4 to 20 fermions held together by an exponential well

N identical fermions move in the three-dimensional continuum at zero total momentum, with H = Σpᵢ²/2m + Σv(rᵢⱼ) over all pairs and v(r) = −4 exp(−r). Units are ħ = m = 1. All have the same spin. Bound the bottom E of the spectrum for N = 4, 5, 10 and 20.

Bounds are rounded outwards (lower ones down, upper ones up), with each boson energy in the summary rounded up. Gaps come from the printed numbers.

Pairs. At zero total momentum H is the sum over pairs of ap² + v with a = 2/N (Hall–Post), so an even pair is above that operator's lowest even level, and an odd pair above its lowest odd one (0 if there is none). Here every pair is odd.
Stars. H is also half the sum, over each choice of a central particle, of the others moving independently around it in ap² + v with a = 1/(N − 1) (Lévy-Leblond). They must fill its levels by Pauli's rule. Let Fₙ be the sum of the lowest n states; labels such as 1p count the levels within a partial wave. A spin state with n particles then contributes [(N − n)Fₙ + nFₙ₋₁]/2.
Upper bounds come from determinants of oscillator orbitals, the lowest being exp(−r²/2s), filled in the order x, y, z, xx, xy, xz, yy, …. With Q quanta, their internal kinetic energy is (Q + (3/2)(N − 1))/2s, and their potential energy is a sum of Talmi integrals Iₖ, the means of v in the densities r²ᵏ exp(−r²/2s). As v is concave in r², any tangent α + λr² lies above it, and that solvable problem bounds E from the same side (envelope theory).

N = 4. At a = 1/2 the even and odd levels are at least −0.7287 and −0.0379. So E ≥ 6 × (−0.0379) ≥ −0.228. At a = 1/3 the lowest states are at or above −0.9923 (1s) and −0.2290 (1p ×3), so E ≥ 2 F₃ = 2 × (−1.4503) ≥ −2.901. The determinant has Q = 3 and ⟨H⟩ = 3.75/s + 6I₁. No s was found that makes this negative.

N = 5. At a = 2/5 the even and odd levels are at least −0.8730 and −0.1337. So E ≥ 10 × (−0.1337) ≥ −1.337. At a = 1/4 the lowest states are at or above −1.1805 (1s) and −0.3995 (1p ×3), so E ≥ 2.5 F₄ = 2.5 × (−2.3790) ≥ −5.948. The determinant has Q = 5 and ⟨H⟩ = 5.5/s + (81/8)I₁ − (11/4)I₂ + (21/8)I₃. At s = 1.29, I₀, I₁, … ≈ −0.8454, −0.4711, −0.2933, −0.1949, so ⟨H⟩ ≈ 4.264 − 4.475 and E ≤ −0.211.

N = 10. At a = 1/5 the even and odd levels are at least −1.325 and −0.543. So E ≥ 45 × (−0.543) ≥ −24.44. At a = 1/9 the lowest states are at or above −1.691 (1s), −0.942 (1p ×3), −0.623 (2s) and −0.434 (1d ×5), so E ≥ 5 F₉ = 5 × (−6.876) ≥ −34.38. The determinant has Q = 15 and ⟨H⟩ = 14.25/s + (165/4)I₁ − (45/2)I₂ + (105/4)I₃. At s = 0.54, I₀, I₁, … ≈ −1.386, −0.9446, −0.6932, −0.5313, so ⟨H⟩ ≈ 26.39 − 37.31 and E ≤ −10.92. The tangent at r = 1.86 has α ≈ −1.2018 and λ ≈ 0.16739, so E ≤ 45α + 28.5√(20λ) ≤ −1.93.

N = 20. At a = 1/10 the even and odd levels are at least −1.754 and −1.014. So E ≥ 190 × (−1.014) ≥ −192.7. At a = 1/19 the lowest states are at or above −2.112 (1s), −1.444 (1p ×3), −1.105 (2s), −0.949 (1d ×5), −0.731 (2p ×3) and −0.570 (1f ×7), so E ≥ 10 F₁₉ = 10 × (−17.907) ≥ −179.1. The determinant has Q = 45 and ⟨H⟩ = 36.75/s + (5145/32)I₁ − (1455/8)I₂ + (4795/16)I₃ − (1575/8)I₄ + (3465/32)I₅. At s = 0.301, I₀, I₁, … ≈ −1.7773, −1.3324, −1.0568, −0.86598, −0.72533, −0.61731, so ⟨H⟩ ≈ 122.1 − 205.6 and E ≤ −83.5. The tangent at r = 1.49 has α ≈ −1.5731 and λ ≈ 0.30251, so E ≤ 190α + 73.5√(40λ) ≤ −43.2.

Summary. The first bound puts every pair in the even level. The gap is between the best lower bound and the upper one, relative to the size of the lower bound.
N | no Pauli rule | parity | stars | upper bound | gap
4 | −4.373 | −0.228 | −2.901 | 0 | –
5 | −8.730 | −1.337 | −5.948 | −0.211 | 84% (parity)
10 | −59.63 | −24.44 | −34.38 | −10.92 | 55% (parity)
20 | −333.3 | −192.7 | −179.1 | −83.5 | 53% (stars)
Subtracting the energy of a Gaussian state of as many bosons proves that antisymmetry costs at least −0.228 + 4.155 = 3.927 for N = 4, −1.337 + 8.410 = 7.073 for N = 5, −24.44 + 58.63 = 34.19 for N = 10 and −179.1 + 330.2 = 151.1 for N = 20.